Three qubits on a triangle with YY coupling, and two modes with longitudinal and anisotropic coupling

With Pauli matrices X, Y, Z and untruncated oscillators a and b, in units of a's quantum,
H = Z₁ + Z₂ + 2Z₃ + 0.25(Y₁Y₂ + Y₁Y₃ + Y₂Y₃) + a†a + 1.5b†b + 0.4(Z₁ − Z₂ + Z₃)(a + a†) + [(0.4(X₁ − X₃) − 0.2i(Y₁ − Y₃))b† + h.c.].
Bound the ground energy E from below, by sums of squares and by constraints on the ground state's moments.

Bounds are rounded outwards (lower ones down, upper ones up). Gaps and percentages come from the printed numbers, unless stated otherwise.

H is real and commutes with Z₁Z₂Z₃(−1)^(b†b). A Ritz state with up to 6 quanta gives E ≤ −4.20802500, which is S ≈ 0.175 below the uncoupled level at −4.033. Dropping the squares A†A with A = 0.4(Z₁ − Z₂ + Z₃) + a and 1.5A†A with A = (4/15)(X₁ − X₃) − (2/15)i(Y₁ − Y₃) + b leaves −56/75 + (67/75)Z₁ + Z₂ + (142/75)Z₃ + 0.25(Y₁Y₂ + Y₂Y₃) + 0.32(Z₁Z₂ − Z₁Z₃ + Z₂Z₃) + (16/75)X₁X₃ + (91/300)Y₁Y₃, so E ≥ −4.2389, a gap of 0.18 S.

Any other squares A†A may be dropped too, if what remains acts on the qubits alone. Letting A combine a, a†, b, b† and qubit operators of the same symmetry gives −4.2109, closing 91% of that gap. Further terms in A, the best pair first, with the runners-up in brackets:
iY₁b and iY₁b†: −4.2091, 97% closed (in their place, the pair with iY₁a would reach about −4.2091 and that with iY₁Z₂b −4.2091).
Z₁Z₂a and Z₁Z₂a†: −4.20818, 99% closed (in their place, the pair with Z₁a would reach about −4.20828 and that with Z₁Z₂Z₃a −4.20829).

Allowing every A that is linear in the oscillators is the same as minimizing ⟨H⟩ over moments of degree 2 with all ⟨A†A⟩ ≥ 0, and gives −4.2080288. An eigenstate also has ⟨[H, O]⟩ = 0, which that optimum violates. Of the most violated cases, these four gain most, with shares from unrounded bounds:
[H, X₁X₂Z₃a] = −0.4X₁X₂ − 0.4i(X₁Y₂Z₃ − Y₁X₂Z₃) − X₁X₂Z₃a + 2i(X₁Y₂Z₃a + Y₁X₂Z₃a) − 0.8i(X₁Y₂Z₃a² + X₁Y₂Z₃a†a − Y₁X₂Z₃a² − Y₁X₂Z₃a†a − X₁X₂Y₃ab − X₁X₂Y₃b†a) + 0.4(X₁X₂X₃ab − X₁X₂X₃b†a + Z₁X₂Z₃ab − Z₁X₂Z₃b†a) has the mean −0.0020. Imposed alone, it closes 28% of what is left.
[H, X₁X₂a] = −0.4i(X₁Y₂ − Y₁X₂) − 0.4X₁X₂Z₃ − X₁X₂a + 2i(X₁Y₂a + Y₁X₂a) − 0.5i(X₁Z₂Y₃a + Z₁X₂Y₃a) − 0.8i(X₁Y₂a² + X₁Y₂a†a − Y₁X₂a² − Y₁X₂a†a) + 0.4(Z₁X₂ab − Z₁X₂b†a) has the mean 0.0020. Imposed alone, it closes 28% of what is left.
[H, Y₁Y₂a] = −0.4i(X₁Y₂ − Y₁X₂) − 0.4Y₁Y₂Z₃ − 2i(X₁Y₂a + Y₁X₂a) − Y₁Y₂a − 0.8i(X₁Y₂a² + X₁Y₂a†a − Y₁X₂a² − Y₁X₂a†a − Z₁Y₂ab − Z₁Y₂b†a) has the mean −0.0020. Imposed alone, it closes 28% of what is left.
[H, Y₁Y₂Z₃a] = −0.4Y₁Y₂ − 0.4i(X₁Y₂Z₃ − Y₁X₂Z₃) + 0.5i(Y₁X₃a + Y₂X₃a) − 2i(X₁Y₂Z₃a + Y₁X₂Z₃a) − Y₁Y₂Z₃a − 0.8i(X₁Y₂Z₃a² + X₁Y₂Z₃a†a − Y₁X₂Z₃a² − Y₁X₂Z₃a†a − Y₁Y₂Y₃ab − Y₁Y₂Y₃b†a − Z₁Y₂Z₃ab − Z₁Y₂Z₃b†a) + 0.4(Y₁Y₂X₃ab − Y₁Y₂X₃b†a) has the mean 0.0019. Imposed alone, it closes 27% of what is left.
A ground state has ⟨O†[H, O]⟩ ≥ 0 as well, since O cannot lower its energy. The cases that limit the fourth moments are
O = a²: ⟨0.8(Z₁a†²a − Z₂a†²a + Z₃a†²a) + 2a†²a²⟩ ≤ 0.
O = ab: ⟨0.4(X₁a†b†a − X₃a†b†a + Z₁a†b†b − Z₂a†b†b + Z₃a†b†b) − 0.2i(Y₁a†b†a − Y₃a†b†a) + 2.5a†b†ab⟩ ≤ 0.
O = b²: ⟨0.8(X₁b†²b − X₃b†²b) − 0.4i(Y₁b†²b − Y₃b†²b) + 3b†²b²⟩ ≤ 0.

In the table O runs over the products whose commutator fits the degree, and ⟨Oᵢ†[H, Oⱼ]⟩ is a positive matrix. A row keeps the bound from a subset of its constraints if that came out higher.
constraints | moments | lower bound | gap/S | time
degree 2: squares | 251 | −4.2080288 | 2.2e-5 | 0.1 s
and [H, O] | 251 | −4.20802576 | 4.3e-6 | 0.1 s
and O†[H, O] | 251 | −4.20802539 | 2.2e-6 | 0.4 s
degree 4: squares alone | 1143 | −4.2080288 | 2.2e-5 | 4 s
and O†[H, O] for O = a², ab, b² | 1143 | −4.20802509 | 5.1e-7 | 4 s
and [H, O] | 1143 | −4.20802503 | 1.7e-7 | 6 s
and O†[H, O] | 1143 | −4.20802503* | 1.7e-7 | 30 s
*Proved, but the solver was too inaccurate to tell whether these constraints give more.
Squares of degree 4 alone gain nothing, as their quartic terms cannot cancel. The solver's residuals are bounded with the ground state's ‖aᵏψ‖ ≤ 1.2ᵏ and ‖bᵏψ‖ ≤ 0.8ᵏ, which follow from taking those powers for O. Maximizing ⟨H⟩ under the last row's constraints gives E ≤ −4.207966 with no trial state.

With ⟨H⟩ held below the Ritz bound, the sixth row encloses these moments of the equal mixture of ground states:
moment | first row's optimum (uncertified) | proved
⟨Z₁⟩ | −0.986 | [−0.9863, −0.9862]
⟨Z₂⟩ | −0.990 | [−0.9905, −0.9904]
⟨Z₃⟩ | −0.993 | [−0.9934, −0.9933]
⟨Y₁Y₂⟩ | −0.114 | [−0.1136, −0.1135]
⟨Y₁Y₃⟩ | −0.048 | [−0.0478, −0.0477]
⟨Y₂Y₃⟩ | −0.072 | [−0.0719, −0.0718]
⟨Z₁a⟩ | −0.391 | [−0.3914, −0.3913]
⟨Z₂a⟩ | −0.392 | [−0.3918, −0.3917]
⟨Z₃a⟩ | −0.394 | [−0.3936, −0.3935]